Building a superpotential for the Lorentzian-screened Coulomb potential, one function at a time

In the continuum in three dimensions, H = −½∇² + V(r) in atomic units, with V(r) = −1/(r(1 + 0.1r²)). Bound the lowest level E with ℓ = 0 by factorizing H. Errors are relative to the binding energy.

Bounds are rounded outwards (lower ones down, upper ones up). Errors come from the printed numbers, unless stated otherwise.

For ℓ = 0 and any φ(r), let A = d/dr − 1/r + φ. On reduced radial functions H = ½A†A + L, where L = V + ½(φ′ + 2φ/r − φ²), so E ≥ inf L (Barta), as A†A ≥ 0. If the solution of Au = 0 has a finite norm and energy, it gives the upper bound ⟨L⟩. Maximizing inf L is a convex problem. Of 27 candidate terms, each step adds the one that does best and can be rounded and proved in interval arithmetic, with near ties going to the shorter formula. A few of the others, picked by rank, are compared with it, using unrounded and uncertified optima. The tables give each step's bounds, L at a few radii, and the time to round and prove the lower bound. Errors are measured from the middle of the node count's interval.

1. Alone, a constant leaves an error of 27%. Using 1/(5 + r) instead would make it about the same, and using e^(−0.2r) instead would make it 1.2 times as large. With φ = 1, L = 1/r − 0.5 − 1/(r(1 + 0.1r²)) ≥ −0.5, tightest at r = 0 and ∞. Here u = r exp(−r).
2. Adding 1/(5 + r) removes 70% of the error. That gain would be 98% as large with e^(−0.2r), 30% with 1/r and under 1% with r e^(−r). With φ = 0.92 + 0.8/(5 + r), L = 0.92/r − 0.4232 − 1/(r(1 + 0.1r²)) + 0.8/(r(5 + r)) − 0.736/(5 + r) − 0.72/(5 + r)² ≥ −0.425, tightest at r ≈ 0.83 and ∞. Here u = r (5 + r)^(−0.8) exp(−0.92r).
3. Adding r/√(4 + r²) removes 98% of the error. That gain would be 99% as large with e^(−0.5r), 78% with 1/(2 + r) and under 1% with 1/r. With φ = 0.57 + 2.196/(5 + r) + 0.2648r/√(4 + r²), L = 0.57/r − 0.16245 − 1/(r(1 + 0.1r²)) + 0.3972/√(4 + r²) − 0.150936r/√(4 + r²) + 2.196/(r(5 + r)) − 1.25172/(5 + r) − 0.03505952r²/(4 + r²) − 0.5815008r/((5 + r)√(4 + r²)) − 3.509208/(5 + r)² − 0.1324r²/(4 + r²)^(3/2) ≥ −0.39422, tightest at r ≈ 0.55, 1.8 and 6.6.
4. Adding e^(−0.5r) removes 90% of the error. That gain would be 75% as large with r e^(−2r). With φ = 0.572 + 3.9/(5 + r) + 0.09986r/√(4 + r²) − 0.35168e^(−0.5r), φ′ = −3.9/(5 + r)² + 0.39944/(4 + r²)^(3/2) + 0.17584e^(−0.5r) and L ≥ −0.393507, tightest at r ≈ 0.39, 1.2 and 2.9.

A validated node count gives −0.393431439 < E < −0.393431438.
step | lower | error | upper | error | L(0.2) | L(0.63) | L(1.3) | L(2.2) | L(4) | time
1 | −0.5 | 27% | −0.3917 | 0.44% | −0.480 | −0.439 | −0.389 | −0.352 | −0.346 | 5 ms
2 | −0.425 | 8.0% | −0.39299 | 0.11% | −0.202 | −0.417 | −0.411 | −0.377 | −0.358 | 20 ms
3 | −0.39422 | 0.20% | −0.39343046 | 0.00025% | −0.3810 | −0.39412 | −0.39393 | −0.39399 | −0.39321 | 70 ms
4 | −0.393507 | 0.019% | −0.39343103 | 0.00010% | −0.393248 | −0.393467 | −0.393505 | −0.393438 | −0.392496 | 0.1 s

Refitting without one term multiplies the final unrounded error by 60 (a constant), 120 (1/(5 + r)), 13 (r/√(4 + r²)) and 10 (e^(−0.5r)). At step 4 the dual optimum (uncertified), the lowest-energy distribution that these terms can't rule out, puts probabilities 0.162, 0.635 and 0.203 at r ≈ 0.350, 1.22 and 2.87. Its ⟨r⟩ ≈ 1.41 and ⟨V⟩ ≈ −0.949 compare with the true 1.41 and −0.950.